The one-dimensional soft-Coulomb model of [H–He–H]⁺

Three electrons on a continuous line repel by w(r) = 1/√(r² + 2.25), in atomic units. Fixed nuclei of charges 1, 2 and 1 at x = −2, 0 and 2 attract each with v(x) = −1/√((x + 2)² + 2.25) − 2/√(x² + 2.25) − 1/√((x − 2)² + 2.25). E is the lowest doublet. Nuclear repulsion is not included.

Bounds, including those on v, orbital energies and Onsager's cost, are rounded outwards (lower ones down, upper ones up). Gaps and the percentage recovered come from the printed numbers.

Cutting the line at ±11 with Neumann conditions can only lower E, and v ≥ −0.367 outside. With one, two or three electrons out there, their repulsion dropped and the rest bounded as below, the energy is at least −3.240 − 0.367 = −3.607, −1.874 − 2 × 0.367 = −2.608 or −3 × 0.367 = −1.101. So a lower bound for |x| < 11 holds on the whole line, up to −3.607.

At the nuclei, v(0) = −1/√6.25 − 4/3 − 1/√6.25 = −2.133 and v(2) = −1/√18.25 − 2/√6.25 − 2/3 = −1.701. Inside the cuts, orbitals 1 to 6 have energies of at least −1.874, −1.443, −1.099, −0.813, −0.620, −0.488. Dropping w gives E ≥ −2 × 1.874 − 1.443 = −5.191.

Onsager: w is positive definite, so the three electrons with countercharges 0.8, 1.1 and 0.8 at −2, 0 and 2 have energy ≥ 0, self-terms included. In place of their repulsion, v becomes −0.2/√((x + 2)² + 2.25) − 0.9/√(x² + 2.25) − 0.2/√((x − 2)² + 2.25), at a cost of ½(3 + 0.8² + 1.1² + 0.8²)w(0) + 1.76w(2) + 0.64w(4) ≤ 2.684. The new levels inside the cuts give E ≥ −2 × 0.589 − 0.340 − 2.684 = −4.202, recovering 78% of w's effect (about 1.26).

A preliminary trial state gives E ≤ −3.93. Bazley's inequality w ≥ P[P(w + c)⁻¹P]⁻¹P − c holds for any projection P and shift c > 0. If P keeps the orbital products with energy under the cutoff −3.93 + 3c, all others stay at or above −3.93, and a finite matrix gives the bound. Projected singly, the pairs in the orbitals (1,1,2), even or odd under exchange, would trade means for harmonic means:
pair | number | ⟨w⟩ | 1/⟨1/(w + 0.05)⟩ − 0.05
(1,1) even | 1 | 0.525 | 0.494
(1,2) odd | 1.5 | 0.437 − 0.070 ≈ 0.367 | 0.339
(1,2) even | 0.5 | 0.437 + 0.070 ≈ 0.507 | 0.471
First order is about −5.191 + 0.525 + 1.5 × 0.367 + 0.5 × 0.507 ≈ −3.862. The cutoff −3.78 keeps 22 doublets and gives −3.939. The best trial state's main configurations in the first eight orbitals have these uncertified weights.
orbitals | energy | in that matrix's lowest state | in the best trial state
(1,1,2) | −2 × 1.874 − 1.443 = −5.191 | 0.8950 | 0.8891
(1,2,3) | −1.874 − 1.443 − 1.099 = −4.416 | 0.0531 | 0.0554
(1,1,4) | −2 × 1.874 − 0.813 = −4.561 | 0.0511 | 0.0534
(2,2,4) | −2 × 1.443 − 0.813 = −3.699 | left out | 0.0005
(1,1,6) | −2 × 1.874 − 0.488 = −4.236 | 0.0003 | 0.0004
(1,3,4) | −1.874 − 1.099 − 0.813 = −3.786 | 0.0003 | 0.0003
(2,3,3) | −1.443 − 2 × 1.099 = −3.641 | left out | 0.0003
all others | – | 0.0002 | 0.0006

Rayleigh–Ritz with walls at ±11 gives upper bounds, and gaps are relative to w's effect, 1.26.
c | cutoff | Neumann states | lower | upper | gap | time
0.05 | −3.78 | 22 | −3.9390 | −3.9294 | 0.76% | 80 ms
0.3 | −3.03 | 67 | −3.9327 | −3.9308 | 0.15% | 0.12 s
0.7 | −1.83 | 281 | −3.93156 | −3.93126 | 0.024% | 0.23 s
1.5 | 0.57 | 1254 | −3.931365 | −3.931338 | 0.0021% | 2.0 s
With fewer states, Neumann cuts at ±4 give −3.997 inside but only −4.280 outside, and walls there give −3.850. Neumann cuts at ±7 give −3.933 inside and −3.821 outside, and walls there give −3.930. Altogether −3.931365 ≤ E ≤ −3.931338.

Moving the three nuclei gives:
spacings | nuclear repulsion | that plus E
1, 1 | 4w(1) + w(2) = 2.6188 | [−1.71905, −1.71887]
1.5, 1.5 | 4w(1.5) + w(3) = 2.1838 | [−1.95848, −1.95833]
2, 2 | 4w(2) + w(4) = 1.8340823 | [−2.097283, −2.097255]
2.5, 2.5 | 4w(2.5) + w(5) = 1.5636 | [−2.16157, −2.16134]
3.5, 3.5 | 4w(3.5) + w(7) = 1.1901 | [−2.17306, −2.17290]
The total falls at each step outwards.